Searching for the best lower bound from a fixed number of operators: two N–H σ bonds and one empty orbital of ZnF(NH₃)⁺

ZnF(NH₃)⁺, bent to 120°. Bond lengths in Å: N–H4, N–H5 1.02. We keep 4 electrons in 5 delocalized RHF/def2-SVP orbitals, named by their main parts, and freeze the other 44. Filled in the mean field: 1 = σ(N–H4) + σ(N–H5), 2 = σ(N–H4) − σ(N–H5). Empty: 3 = sp(Zn), 4 = σ*(N–H4) + σ*(N–H5), 5 = σ*(N–H4) − σ*(N–H5).

Let a_p and b_p remove an up and a down electron from orbital p, and E_pq = a_p†a_q + b_p†b_q. Then H = Σ h_pq E_pq + ½ Σ (pq|rs) (E_pq E_rs − δ_qr E_ps) is defined by these rounded integrals, with h_pq = h_qp and (pq|rs) = (qp|rs) = (rs|pq). Any others are set to zero. That can drop small repulsion integrals, apart from their mean field, which we add to h. With that and the rounding, this H is only a model of the active space. Energies are in millihartree.
h11 = −3019, h22 = −2607, h33 = −829, h44 = −1763, h55 = −1729, h13 = −87, h14 = −318, h15 = 7, h23 = 38, h24 = −5, h25 = −216, h34 = −100
(11|11) = 714, (11|22) = 609, (11|33) = 191, (11|44) = 600, (11|55) = 564, (22|22) = 605, (22|33) = 195, (22|44) = 535, (22|55) = 564, (33|33) = 358, (33|44) = 182, (33|55) = 187, (44|44) = 558, (44|55) = 527, (55|55) = 565
(12|12) = 139, (14|14) = 123, (15|15) = 51, (24|24) = 63, (25|25) = 130, (34|34) = 5, (45|45) = 122
(11|13) = 37, (11|14) = 127, (11|15) = −7, (11|23) = −15, (11|25) = 56, (11|34) = 33, (22|13) = 27, (22|14) = 74, (22|23) = −14, (22|24) = 5, (22|25) = 79, (22|34) = 24, (33|13) = −5, (33|14) = 13, (33|25) = 19, (33|34) = −16, (44|12) = 11, (44|13) = 28, (44|14) = 74, (44|15) = −9, (44|23) = −12, (44|24) = −6, (44|25) = 20, (44|34) = 28, (44|45) = 12, (55|12) = −13, (55|13) = 25, (55|14) = 50, (55|23) = −13, (55|24) = 11, (55|25) = 59, (55|34) = 23, (55|45) = −12
(12|13) = −6, (12|15) = −25, (12|23) = 5, (12|24) = −43, (12|45) = 109, (13|14) = 14, (13|25) = 7, (13|45) = −5, (14|24) = 7, (14|25) = 91, (14|34) = 11, (15|24) = 51, (15|25) = −7, (15|45) = −48, (24|45) = −64, (25|34) = 5, (25|35) = −5, (25|45) = 7

E₀ is the lowest energy of this finite-basis H for 4 electrons with total spin 0. ⟨H⟩ is linear in the moments γ_pq = ⟨E_pq⟩ and Γ(pq|rs) = ⟨E_pq E_rs⟩ − δ_qr γ_ps, the spin-free one- and two-electron reduced density matrices (RDMs). As H is real, we can take the state to be real, with γ_pq = γ_qp and Γ(pq|rs) = Γ(rs|pq) = Γ(qp|sr). Minimizing ⟨H⟩ over all values of the moments that meet a chosen set of necessary conditions is a semidefinite program, and gives a lower bound (the variational 2-RDM method, or bootstrap).

Our operators are the excitations E_pq, the triplet excitations M_pq = √6 b_p†a_q, the singlet pairs S_pq = b_q a_p + b_p a_q, the triplet pairs T_pq = √6 a_q a_p, the hole pairs S† and T†, and c_p = √2 a_p and c†. The square roots only clear fractions. Averaging a state over all directions of its spin leaves γ and Γ unchanged, so we always do so, for trial states too. Then γ and Γ determine the averages of our operators' products. Normal ordering gives
⟨E_pq†E_rs⟩ = δ_pr γ_qs + Γ(qp|rs)
⟨M_pq†M_rs⟩ = 3δ_pr γ_qs − Γ(qp|rs) − 2Γ(qs|rp)
⟨S_pq†S_rs⟩ = Γ(pr|qs) + Γ(ps|qr)
For holes, add 2δ_pq w_rs + 2δ_rs w_pq − δ_ps w_rq − δ_rq w_ps to each Γ(pq|rs), where w = δ − γ.

The N-representability conditions that we impose are:
- Sum rules, two for the number of electrons and one for the total spin: Σ γ_pp = 4, Σ_r Γ(pq|rr) = 3γ_pq and Σ_r Γ(pr|rq) = 0.
- Box bounds: 0 ≤ γ_pp ≤ 2, 0 ≤ Γ(pp|qq) ≤ 4, and any other γ is within ±1 and Γ within ±2.
- ⟨A†A⟩ ≥ 0 for each single operator A above.
- The square O†O has ⟨O†O⟩ ≥ 0 for every real combination O of the operators in a chosen basis, so that their moment matrix ⟨A†B⟩ is positive semidefinite. It has a block for each type of operator, and the constant 1 counts as type E. Complete blocks give the P (S, T), Q (S†, T†) and G (E, M) conditions.

This H is small enough to diagonalize, so we do that first. To make a trial state, we take the main kets of the exact lowest state, and optimize and round their amplitudes. This trial state, which we don't normalize, gives an upper bound. In its kets, pq creates the singlet pair a_p†b_q† + a_q†b_p†, and pp creates a_p†b_p†.
ψ = 500|11 22⟩ − 37|11 55⟩ − 27|22 44⟩ − 18|11 44⟩ + 16|12 45⟩ − 11|22 55⟩ − 7|14 25⟩ + 4|44 55⟩ − 3|22 34⟩ + 2|12 44⟩ − 2|12 55⟩ − 2|13 25⟩
Its energy is U ≈ −7807.676, and its correlation energy, counted from its first ket, is 33. The orbitals hold 1.99, 1.98, 0.00, 0.02 and 0.02 electrons, each rounded separately. By the gap we mean U minus the lower bound, and by a gain or loss a rise or fall of the lower bound. We also solve with complete blocks beforehand, and use that bound and E₀ to judge our progress and decide when to stop.

We start with the operators that act only within orbitals {1, 4}, {2, 5} or {3}:
Complete blocks: c, c†
Block E: 1, E11, E14, E22, E25, E33, E41, E44, E52, E55
Block M: M11, M14, M22, M25, M33, M41, M44, M52, M55
Block S: S11, S14, S22, S25, S33, S44, S55
Block S†: S11†, S14†, S22†, S25†, S33†, S44†, S55†
Block T: T14, T25
Block T†: T14†, T25†
The bound is then −9257.

We may add 10 operators, and want the smallest gap. We first choose them greedily. At each step we look for single operators or small groups that would rule out the current minimizer, and shortlist them, mainly by cheap estimates that use ψ. We try each candidate by solving again, and keep the one that raises the bound most per operator. Those that we show or work through are picked afterwards: the winner, and a sample that favours large gains and violations. Choices are made before rounding, and ties or very near ties are broken arbitrarily. Gains, losses and computed bounds follow from the rounded gaps, so a very small gain or loss shows as zero. Moments, matrix entries, weights and other diagnostics are each rounded from unrounded values, so they can disagree in the last digits, or show as zero when small. Numbers are computed in floating point unless they are called proved. Proved bounds are rounded outwards, and the windows between them come from the printed numbers, as do percentages. By the minimizer we mean the optimal moments, taken near their analytic centre if they aren't unique.

The dual solution is a certificate: it writes ⟨H⟩ as the bound plus nonnegative terms, such as weighted squares. A term's slack is its value in ψ, so the slacks add up to the gap and show where the bound, or ψ, falls short. In a tight certificate, an operator's square can therefore have a large weight only if the operator nearly annihilates ψ. A certificate's split into squares isn't unique, so squares that we quote in different places can come from different splits.

Step 1. The gap is 1449. We try 52 candidates.
Terms with most slack, taking at most one from each block: 80(2 − Γ(33|34)) has 160; 74(2 − Γ(13|33)) has 148.
The off-diagonal moments that lower the minimizer's energy most, relative to ψ, are Γ(11|13) = −2 (0.00 in ψ; coefficient 74 in ⟨H⟩, counting every term with this moment), Γ(11|34) = −2 (0.00 in ψ; coefficient 66 in ⟨H⟩), Γ(34|44) = −2 (0.00 in ψ; coefficient 56 in ⟨H⟩) and Γ(13|44) = −2 (0.00 in ψ; coefficient 56 in ⟨H⟩).
As a check, we then solve for each operator not yet in block E, with these gains: E12 → 99; E13 → 347; E15 → 121; E21 → 96; E23 → 84; E24 → 144; E31 → 291; E32 → 80; E34 → 319; E35 → 34; E42 → 116; E43 → 324; E45 → 151; E51 → 95; E53 → 36; E54 → 147.
And for each not yet in block M: M12 → 87; M13 → 326; M15 → 134; M21 → 86; M23 → 102; M24 → 179; M31 → 262; M32 → 100; M34 → 308; M35 → 33; M42 → 110; M43 → 314; M45 → 203; M51 → 55; M53 → 36; M54 → 199.
And for each not yet in block S: S12 → 57; S13 → 308; S15 → 83; S23 → 116; S24 → 128; S34 → 247; S35 → 8; S45 → 152.
The best of these is also the best of our candidates. We keep E13, which moves an electron from sp(Zn) to σ(N–H4) + σ(N–H5). Since E13 takes an electron from the nearly empty sp(Zn), it nearly annihilates ψ, and its square averages to only 0.0002 there. The new certificate has E13 in the square of E13 + 0.12 E11 + 0.04 E14 − 0.45 + …, with weight 353, and its cross terms with E13 supply all of the coefficient 28 of Γ(13|41) in ⟨H⟩.

Step 2. The gap is 1102. We try 52 candidates, and show 14.
(a) The minimizer has Γ(34|44) = −2 (0.00 in ψ; coefficient 56 in ⟨H⟩) and Γ(34|55) = 2 (0.00 in ψ; coefficient 46 in ⟨H⟩). For A = E43, B = E44 and C = E55,
⟨A†A⟩ = γ33 + Γ(34|43) = 0.00
⟨A†B⟩ = γ34 + Γ(34|44) = −1.99, ⟨B†B⟩ = γ44 + Γ(44|44) = 0.07
⟨A†C⟩ = Γ(34|55) = 2, ⟨B†C⟩ = Γ(44|55) = 0.07, ⟨C†C⟩ = γ55 + Γ(55|55) = 0.07
So O = A + 0.7B − 0.7C has ⟨O†O⟩ = −5.6, against 0.02 in ψ.
Adding E43 would constrain Γ(33|34), Γ(14|34), Γ(11|34), Γ(14|43) and 4 more, whose box-bound terms have slack 160 + 44 + 36 + 24 + 60 = 324. It gains 324.
(b) The minimizer has Γ(22|24) = −2 (0.00 in ψ; coefficient 10 in ⟨H⟩) and Γ(25|54) = −2 (0.00 in ψ; coefficient 14 in ⟨H⟩). For A = M22, B = M42 and C = M55,
⟨A†A⟩ = 3γ22 − 3Γ(22|22) = 0.00
⟨A†B⟩ = −3Γ(22|24) = 6, ⟨B†B⟩ = 3γ22 − 2Γ(22|44) − Γ(24|42) = 5.89
⟨A†C⟩ = −Γ(22|55) − 2Γ(25|52) = 0.00, ⟨B†C⟩ = −Γ(24|55) − 2Γ(25|54) = 6, ⟨C†C⟩ = 3γ55 − 3Γ(55|55) = 0.00
So O = A − B + C has ⟨O†O⟩ = −18, against 5.9 in ψ.
Adding M42 would constrain Γ(24|55), Γ(12|44), Γ(14|42), Γ(25|54) and 3 more, whose box-bound terms have slack 44 + 44 + 28 + 28 + 72 = 216. It gains 110.
Gains from other candidates: E15, E34 and E43 → 445; E34 → 320; E54 → 167; M24 → 178; M31 → 44; M34 → 273; M45 → 203; M54 → 199; S45 → 152; S15† → 88; S45† → 111; T13 and T35 → 36.
We keep E43. Since E43 takes an electron from the nearly empty sp(Zn), it nearly annihilates ψ, and its square averages to only 0.0002 there. The new certificate has E43 in the square of E13 + 0.97 E43 + 0.09 E14 − 1.48 + …, with weight 126, and its cross terms with E43 supply all of the coefficient 22 of Γ(14|34) in ⟨H⟩.

Step 3. The gap is 778. We try 51 candidates, and show 14.
Terms with most slack: 28(2 + Γ(23|33)) has 56; 26(2 − Γ(12|55)) has 52; 24(2 + Γ(44|45)) has 48.
(a) The minimizer has Γ(24|55) = −2 (0.00 in ψ; coefficient 22 in ⟨H⟩), Γ(25|54) = −2 (0.00 in ψ; coefficient 14 in ⟨H⟩), Γ(22|55) = 0.00, Γ(25|52) = 0.00, Γ(44|55) = 0.07 and Γ(45|54) = −0.03. For O = S25 + S45,
⟨O†O⟩ = [Γ(22|55) + Γ(25|52)] + [Γ(44|55) + Γ(45|54)] + 2[Γ(24|55) + Γ(25|54)] = 0.00 + 0.04 − 8.00 = −7.96, against 0.02 in ψ.
Adding S45 would constrain Γ(44|45), Γ(45|55), Γ(24|55), Γ(15|44) and Γ(25|54), whose box-bound terms have slack 48 + 48 + 44 + 36 + 28 = 204. It gains 152.
(b) The minimizer has Γ(44|45) = −2 (0.00 in ψ; coefficient 24 in ⟨H⟩), γ44 = 0.03, γ45 = 0.00, γ55 = 0.04 and Γ(44|44) = 0.03. For O = M44 − M45,
⟨O†O⟩ = [3γ44 − 3Γ(44|44)] + [3γ55 − 2Γ(44|55) − Γ(45|54)] − 2[3γ45 − 3Γ(44|45)] = 0.00 + 0.01 − 12.00 = −11.99, against 0.1 in ψ.
Adding M45 would constrain Γ(44|45), Γ(45|55), Γ(24|55), Γ(15|44) and 2 more, whose box-bound terms have slack 48 + 48 + 44 + 36 + 56 = 232. It gains 203.
Gains from other candidates: E15 → 120; E23 → 84; E24 → 143; E45 → 170; E53 → 36; E54 → 167; M23 → 102; M24 → 178; M42 → 110; M54 → 199; S23† → 106; S45† → 111.
We keep M45.

In tables, O combines the new operators, and perhaps some already in the basis, so that its square has a negative average at the minimizer.

Step 4. The gap is 575. We try 50 candidates, and show 7.
Terms with most slack: 28(2 + Γ(23|33)) has 56; 26(2 − Γ(12|55)) has 52; 22(2 + Γ(12|44)) has 44.
Off the diagonal, the energy is lowered most by Γ(11|23) = 2 (0.00 in ψ; coefficient −30 in ⟨H⟩), Γ(23|55) = 2 (0.00 in ψ; coefficient −26 in ⟨H⟩), Γ(12|55) = 2 (0.00 in ψ; coefficient −26 in ⟨H⟩) and Γ(12|44) = −2 (0.00 in ψ; coefficient 22 in ⟨H⟩).
The minimizer has Γ(12|31) = 2 (0.00 in ψ; coefficient −12 in ⟨H⟩), γ22 = 1.96, γ23 = 0.05, γ33 = 0.00, Γ(12|21) = −1.93 and Γ(13|31) = 0.00. For O = E12 − E13,
⟨O†O⟩ = [γ22 + Γ(12|21)] + [γ33 + Γ(13|31)] − 2[γ23 + Γ(12|31)] = 0.03 + 0.00 − 4.10 = −4.07, against 0.02 in ψ.
Adding E12 would constrain Γ(12|55), Γ(12|44) and Γ(12|31), whose box-bound terms have slack 52 + 44 + 16 = 112. It gains 115.
Other candidates:
add | O | ⟨O†O⟩ | in ψ | gain
M13 | M13 + M55 | −8.0 | 0.02 | 20
M23 | M23 + M55 | −12 | <0.1 | 102
M24 | M22 − M24 | −13 | <0.1 | 144
M32 | M32 − M33 + M55 | −18 | 6.0 | 96
S24 | S14 + S24 | −8.0 | 0.01 | 100
S24† | S22† + S24† | −8.9 | 0.04 | 98
We keep M24.

Step 5. The gap is 431. We try 51 candidates, and show 10.
The minimizer has Γ(15|52) = 2 (0.00 in ψ; coefficient −14 in ⟨H⟩) and Γ(12|55) = 2 (0.00 in ψ; coefficient −26 in ⟨H⟩). For A = S15† and B = S25†,
⟨A†A⟩ = 2 − γ11 − γ55 + Γ(11|55) + Γ(15|51) = 0.01
⟨A†B⟩ = −γ12 + Γ(12|55) + Γ(15|52) = 4.00, ⟨B†B⟩ = 2 − γ22 − γ55 + Γ(22|55) + Γ(25|52) = 0.00
So O = A − B has ⟨O†O⟩ = −8.0, against 0.01 in ψ.
Adding S15† would constrain Γ(12|55), Γ(15|52) and Γ(11|15), whose box-bound terms have slack 52 + 28 + 28 = 108. It gains 86.
Other candidates:
add | O | ⟨O†O⟩ | in ψ | gain
E15 | E15 − E25 | −3.9 | 0.02 | 105
E35 | E25 − E35 | −3.9 | 0.04 | 33
M15 | M15 + M25 | −12 | 0.1 | 141
M23 | M23 − M44 | −12 | <0.1 | 102
M32 | M32 − M44 + M55 | −18 | 6.0 | 94
S23 | S23 + S33 | −8.0 | <0.01 | 115
S24 | S14 + S24 | −2.1 | 0.01 | 9
S23† | S11† − S23† | −7.9 | 0.03 | 103
T12†, T13†, T23† | T23† + 0.8 T13† + 0.6 T12† | −6.9 | 0.09 | 24
We keep M15.

Steps 6 to 10, showing only what we keep:
step | gap | add | O | ⟨O†O⟩ | in ψ | gain
6 | 289.9 | S23 | S23 + S33 | −8.0 | <0.01 | 115.3
7 | 174.6 | E54 | E13 − E54 | −4.0 | 0.02 | 38.8
8 | 135.8 | M23 | M23 − M44 | −12 | <0.1 | 30.3
9 | 105.5 | M35 | M14 + M35 | −7.8 | 0.08 | 35.1
10 | 70.4 | M12 | M12 − M23 | −12 | <0.1 | 27.9

With 10 operators added, the bound is −7850.2 and the gap is 42.5.

Later choices can make earlier ones redundant, so we next try swaps. We take out each of the added operators in turn, try up to 20 likely others in its place, and list the best of them. For up to seven rounds we make the best swap, unless it gains very little. After the first round, a table may show only the best swap and a random sample of the others.

Swap 1. The gap is 42.5.
Terms with most slack: 5.0(2 + Γ(14|53)) has 10; the square of M14 − 0.83 M25 − 0.36 M44 − 0.2 M15 + … with weight 105 has 8.
Off the diagonal, the energy is lowered most by Γ(15|24) = −0.20 (−0.04 in ψ; coefficient 102 in ⟨H⟩), Γ(14|25) = −0.21 (−0.12 in ψ; coefficient 182 in ⟨H⟩), Γ(13|54) = 1.02 (0.00 in ψ; coefficient −10 in ⟨H⟩) and Γ(12|54) = −0.06 (−0.02 in ψ; coefficient 218 in ⟨H⟩).
take out | gap without it | put in | gap then
E13 | 347 | M13 | 80.5
E43 | 354 | E34 | 46.1
E54 | 80.9 | E45 | 63.6
M12 | 70.4 | S13† | 50.4
M15 | 160.8 | E15 | 63.3
M23 | 98.7 | M32 | 63.9
M24 | 146.8 | E24 | 43.8
M35 | 77.6 | E45 | 55.6
M45 | 58.4 | E45 | 34.6
S23 | 67.8 | E21 | 34.8
Without M45, the minimizer has Γ(13|54) = 1.02 (0.00 in ψ; coefficient −10 in ⟨H⟩), γ33 = 0.00, γ55 = 0.04, Γ(13|31) = 0.00 and Γ(45|54) = −0.03. For O = E13 − E45,
⟨O†O⟩ = [γ33 + Γ(13|31)] + [γ55 + Γ(45|54)] − 2Γ(13|54) = 0.00 + 0.01 − 2.04 = −2.03, against 0.02 in ψ.
We swap M45 for E45.

Swap 2. The gap is 34.6.
take out | gap without it | put in | gap then
E45 | 58.4 | M45 | 42.5
E54 | 73.8 | M54 | 52.4
M12 | 62.7 | S13 | 42.8
M15 | 182.2 | E15 | 54.7
M35 | 60.3 | S12 | 38.8
S23 | 59.4 | E21 | 24.34
Without S23, the minimizer has Γ(12|13) = 2 (0.00 in ψ; coefficient −12 in ⟨H⟩), γ11 = 1.96, γ33 = 0.00, Γ(12|21) = −1.95 and Γ(13|31) = 0.00. For O = E13 − E21,
⟨O†O⟩ = [γ33 + Γ(13|31)] + [γ11 + Γ(12|21)] − 2Γ(12|13) = 0.00 + 0.01 − 4.00 = −3.99, against 0.03 in ψ.
We swap S23 for E21.

Swap 3. The gap is 24.34.
Slack in each block or other part of the certificate, leaving out any that rounds to zero: E 6.2, M 14.5, S 1.5, S† 1.3, T 0.7, c 0.1.
Terms with most slack: the square of M25 − 0.66 M14 + 0.59 M44 + 0.4 M11 + … with weight 52 has 9; the square of E14 + 0.42 E11 + 0.39 E44 − 0.87 + … with weight 147 has 2.6.
take out | gap without it | put in | gap then
E45 | 45.0 | E53 | 30.5
E54 | 71.6 | E31 | 50.9
M15 | 137.5 | E15 | 44.3
M24 | 139.0 | E24 | 24.01
M35 | 68.4 | M53 | 43.0
Without M24, the minimizer has Γ(24|33) = 2 (0.00 in ψ; coefficient 0 in ⟨H⟩), γ33 = 0.00, γ44 = 0.03, Γ(24|42) = −0.03 and Γ(33|33) = 0. For O = E24 − E33,
⟨O†O⟩ = [γ44 + Γ(24|42)] + [γ33 + Γ(33|33)] − 2Γ(24|33) = 0.00 + 0.00 − 4.00 = −4.00, against less than 0.01 in ψ.
We swap M24 for E24.

Swap 4. The gap is 24.01.
Off the diagonal, the energy is lowered most by Γ(14|25) = −0.22 (−0.12 in ψ; coefficient 182 in ⟨H⟩), Γ(15|24) = −0.22 (−0.04 in ψ; coefficient 102 in ⟨H⟩), Γ(24|24) = −0.23 (−0.07 in ψ; coefficient 63 in ⟨H⟩) and Γ(15|15) = −0.21 (−0.04 in ψ; coefficient 51 in ⟨H⟩).
take out | gap without it | put in | gap then
E24 | 139.0 | M24 | 24.34
E43 | 348 | E34 | 27.36
E45 | 36.1 | E53 | 23.84
E54 | 68.7 | E31 | 48.3
M12 | 44.6 | S13† | 24.61
M15 | 137.0 | E15 | 44.2
Without E45, the minimizer has Γ(14|53) = −2 (0.00 in ψ; coefficient 0 in ⟨H⟩), γ11 = 1.97, γ33 = 0.00, Γ(14|41) = 0.00 and Γ(35|53) = 0.00. For O = E53 + 0.6 E41,
⟨O†O⟩ = [γ33 + Γ(35|53)] + 0.36[γ11 + Γ(14|41)] + 1.2Γ(14|53) = 0.00 + 0.71 − 2.40 = −1.69, against 0.71 in ψ.
We swap E45 for E53.

Swap 5. The gap is 23.84.
take out | gap without it | put in | gap then
E13 | 393 | M13 | 96.5
E21 | 61.3 | S23 | 37.0
E24 | 141.0 | E42 | 28.73
E43 | 348 | E34 | 27.38
E53 | 36.1 | E45 | 24.01
E54 | 207.1 | E45 | 56.1
M12 | 45.1 | S13† | 25.08
M15 | 135.3 | E51 | 26.45
M23 | 136.3 | M32 | 52.2
M35 | 64.0 | E51 | 40.8
These swaps would gain very little, if anything, so we stop.

A greedy search favours the blocks that it has already opened. So for each block that lacks more than 5 operators at the start, we also try filling it first, and using the others only once it stops gaining. In both stages we undo any last steps that gain little per operator. These are the operators picked, with the gap after each:
Block E first: E13 → 1102; E43 → 778; E45 → 608; E24 → 465; E12 → 340; E15 → 217.5; E23 → 128.9; E35 → 70.6; E31 → 26.12; E42 → 14.63.
Block M first: M13 → 1123; M43 → 859; M45 → 657; M24 → 513; M15 → 371; M32 → 234.9; M53 → 170.7; M21 → 77.9; M51 → 61.1; M54 → 44.0.
Block S first: S13 → 1141; S34 → 894; S45 → 742; S24 → 607; S23 → 484; S12 → 399; S15 → 312; E13 → 207.7; E45 → 134.1; E43 → 89.6.
Block S† first: S13† → 1160; S34† → 1011; S24† → 877; S12†, S23† and S45† → 505; S15† → 473; S35† → 461; E43 → 283.3; E54 → 195.1.
Block T first: we find no operator or small group in it that is worth adding.
Block T† first: we find no operator or small group in it that is worth adding.
We also try a beam search, with a tighter shortlist. It extends each basis by only its most promising candidates, and keeps the best four such bases of each size, counting those with equal gaps as one. It ends with the same operators as the greedy search.

We can also work downwards, by completing blocks and then repeatedly dropping the new operators that the certificate needs least, until few enough are left:
blocks completed | new operators | gap with them all | left after pruning | gap
E | 16 | 3.56 | E12, E15, E24, E31, E35, E42, E43, E45, E51, E54 | 175.0
M | 16 | 21.65 | M12, M13, M15, M31, M32, M42, M43, M45, M51, M53 | 148.4
all | 64 | 0.962 | E12, E21, E24, E31, E35, E45, E54, S12, S13, S45 | 412

The best choice that we kept is E12, E13, E15, E23, E24, E31, E35, E42, E43 and E45, with a gap of 14.63 against the greedy 42.5. It has 2 operators in common with the greedy choice.

Completing every block, which gives all of P, Q and G, would leave a gap of 0.962. Adding the T1 and T2 conditions as well, ⟨O†O + OO†⟩ ≥ 0 for every cubic O, would leave 0.126.

The sum-of-squares certificate for the conditions that we chose, rounded to rational numbers and verified in exact arithmetic, proves E₀ ≥ −7822.31. These are some of its main squares:
weight | operator | slack
441 | E14 + 0.3 E25 + 0.25 E44 − 0.7 + … | 1.0
288 | E25 + 0.25 E22 + 0.19 E55 − 0.56 + … | 0.9
235 | E12 + 0.86 E45 − 0.19 E24 − 0.06 E55 + … | 1.1
75 | M14 + 0.61 M25 + 0.18 M22 + 0.14 M44 + … | 0.7
66 | S11† + 0.52 S22† − 0.18 S25† + 0.12 S55† + … | 1.0
41 | S55 + 0.73 S44 − 0.59 S14 − 0.12 S25 + … | 0.6
The sum E22 + E55 counts the electrons in σ(N–H4) − σ(N–H5) and orbital 5 together, and that number fluctuates much less than its parts: its variance is 0.0071 in ψ, against 0.033 for E22 alone.

With the trial state, we have proved −7822.31 ≤ E₀ ≤ −7807.67, a window of 14.64, or 44% of ψ's correlation energy. Our earlier diagonalization gave E₀ ≈ −7807.80, so the lower bound is off by 14.51 and the upper by 0.13.